A local energy with a node for a quartic-plus-sextic potential in three dimensions

(a) A particle in three dimensions has H = −∇² + V with V = 2r⁶ − r⁴/4 (ħ²/2m = 1). E₀ < E₁ < … are its levels among radial states. Bound the excited level E₁.
(b) As in (a), with V = 2r⁶ − 2r⁴.

Bounds are rounded outwards (lower ones down, upper ones up). Gaps and percentages come from the rounded numbers as printed.

(a) Here ∇²ψ = ψ″ + 2ψ′/r, with weight r².

Let ξ = P exp(−∫W dr) have one node. States that vanish at ξ's node form a subspace of codimension one, on which Barta's argument works on each side, so E₁ ≥ inf U with U = Hξ/ξ = V + div W − W² + (2WP′ − ∇²P)/P and div W = W′ + 2W/r. W is chosen to cancel the pole, and primes mean d/dr.

Take P = r² − 1/2 and W = 3r. Then
  2WP′ − ∇²P = 12r² − 6 = 12(r² − 1/2)
  V + div W − W² = 2r⁶ − r⁴/4 − 9r² + 9
  U = 2r⁶ − r⁴/4 − 9r² + 21
  U − 53/4 = 2r⁶ − r⁴/4 − 9r² + 31/4 = (r² − 5/4)²(2r² + 15/4) + (r² − 11/8)² ≥ 0
so E₁ ≥ 53/4 > 13.2.

Upper bound. The eigenvalues of H on any two-dimensional subspace, its Ritz values, lie above E₀ and E₁ in turn. Take φ = e^(−7r²/4) and the orthogonal χ = (r² − 3/7)φ. Matrix elements are taken as (g, Hh) = ∫(g′h′ + Vgh). Averaging over the normalized φ², ⟨rⁿ⁺²⟩/⟨rⁿ⟩ = (n + 3)/7, so ⟨r²⟩ = 3/7, ⟨r⁴⟩ = 15/49, ⟨r⁶⟩ = 15/49, ⟨r⁸⟩ = 135/343 and ⟨r¹⁰⟩ = 1485/2401. Then
  (φ, Hφ) = ⟨2r⁶ − r⁴/4 + 49r²/4⟩ = 30/49 − 15/196 + 21/4 = 81/14
  (φ, Hχ) = ⟨2r⁸ − 31r⁶/28 + 173r⁴/14 − 49r²/4⟩ = 270/343 − 465/1372 + 2595/686 − 21/4 = −699/686
  (χ, Hχ) = ⟨2r¹⁰ − 55r⁸/28 + 2515r⁶/196 − 4811r⁴/196 + 49r²/4⟩ = 2970/2401 − 7425/9604 + 37725/9604 − 72165/9604 + 21/4 = 5109/2401
  ‖χ‖² = ⟨r⁴ − 6r²/7 + 9/49⟩ = 15/49 − 18/49 + 9/49 = 6/49
The Ritz values solve (E − 81/14)(E − 1703/98) = 162867/19208, so E₀ ≤ 1135/98 − √((284/49)² + 162867/19208) < 5.1 and E₁ ≤ 1135/98 + √((284/49)² + 162867/19208) < 18.1.

So 13.2 ≤ E₁ ≤ 18.1, a gap of 40% of the spacing E₁ − E₀ (12.4). Numerically (uncertified) E₁ ≈ 17.43. On the same scale the lower bound misses it by 34%, and the upper by 5.4%.

(b) Take P = r² − 1/2 and W = 3r. Then
  2WP′ − ∇²P = 12r² − 6 = 12(r² − 1/2)
  V + div W − W² = 2r⁶ − 2r⁴ − 9r² + 9
  U = 2r⁶ − 2r⁴ − 9r² + 21
  U − 48/5 = 2r⁶ − 2r⁴ − 9r² + 57/5 = 2r²(r² − 3/2)² + 4(r² − 27/16)² + 3/320 ≥ 0
so E₁ ≥ 48/5 = 9.6.

Take P = r² − 2/3 and W = 3r³/4 + 7r/4. Then
  2WP′ − ∇²P = 3r⁴ + 7r² − 6 = (3r² + 9)(r² − 2/3)
  V + div W − W² = 23r⁶/16 − 37r⁴/8 + 11r²/16 + 21/4
  U = 23r⁶/16 − 37r⁴/8 + 59r²/16 + 57/4
  U − 85/6 = 23r⁶/16 − 37r⁴/8 + 59r²/16 + 1/12 = (23/16)r²(r² − 13/8)² + (3/64)(r² − 4/3)² + 17r²/1024 ≥ 0
so E₁ ≥ 85/6 > 14.16.

Take P = r² − 2/3 and W = 5r³/6 + 49r/30 + 11/(270r). Then
  2WP′ − ∇²P = 10r⁴/3 + 98r²/15 − 788/135 = (10r²/3 + 394/45)(r² − 2/3)
  V + div W − W² = 47r⁶/36 − 85r⁴/18 + 11591r²/8100 + 9653/2025 + 2849/(72900r²)
  U = 47r⁶/36 − 85r⁴/18 + 38591r²/8100 + 27383/2025 + 2849/(72900r²)
  r²(U − 143/10) = 47r⁸/36 − 85r⁶/18 + 38591r⁴/8100 − 3149r²/4050 + 2849/72900 = (47/36)(r⁴ − 85r²/47 + 1/6)² + 22477r⁴/380700 + 77r²/8100 + 821/291600 ≥ 0
so E₁ ≥ 143/10 = 14.3.

Upper bound. Take φ = e^(−3r²/2) and the orthogonal χ = (r² − 1/2)φ. Averaging over the normalized φ², ⟨rⁿ⁺²⟩/⟨rⁿ⟩ = (n + 3)/6, so ⟨r²⟩ = 1/2, ⟨r⁴⟩ = 5/12, ⟨r⁶⟩ = 35/72, ⟨r⁸⟩ = 35/48 and ⟨r¹⁰⟩ = 385/288. Then
  (φ, Hφ) = ⟨2r⁶ − 2r⁴ + 9r²⟩ = 35/36 − 5/6 + 9/2 = 167/36
  (φ, Hχ) = ⟨2r⁸ − 3r⁶ + 10r⁴ − 21r²/2⟩ = 35/24 − 35/24 + 25/6 − 21/4 = −13/12
  (χ, Hχ) = ⟨2r¹⁰ − 4r⁸ + 23r⁶/2 − 43r⁴/2 + 49r²/4⟩ = 385/144 − 35/12 + 805/144 − 215/24 + 49/8 = 181/72
  ‖χ‖² = ⟨r⁴ − r² + 1/4⟩ = 5/12 − 1/2 + 1/4 = 1/6
The Ritz values solve (E − 167/36)(E − 181/12) = 169/24, so E₀ ≤ 355/36 − √((47/9)² + 169/24) < 4.01 and E₁ ≤ 355/36 + √((47/9)² + 169/24) < 15.72.

So 14.30 ≤ E₁ ≤ 15.72, a gap of 13% of the spacing E₁ − E₀ (11.0). Numerically (uncertified) E₁ ≈ 14.849. On the same scale the lower bounds 9.60, 14.16 and 14.30 miss it by 48%, 6.3% and 5.0%, and the upper by 7.9%.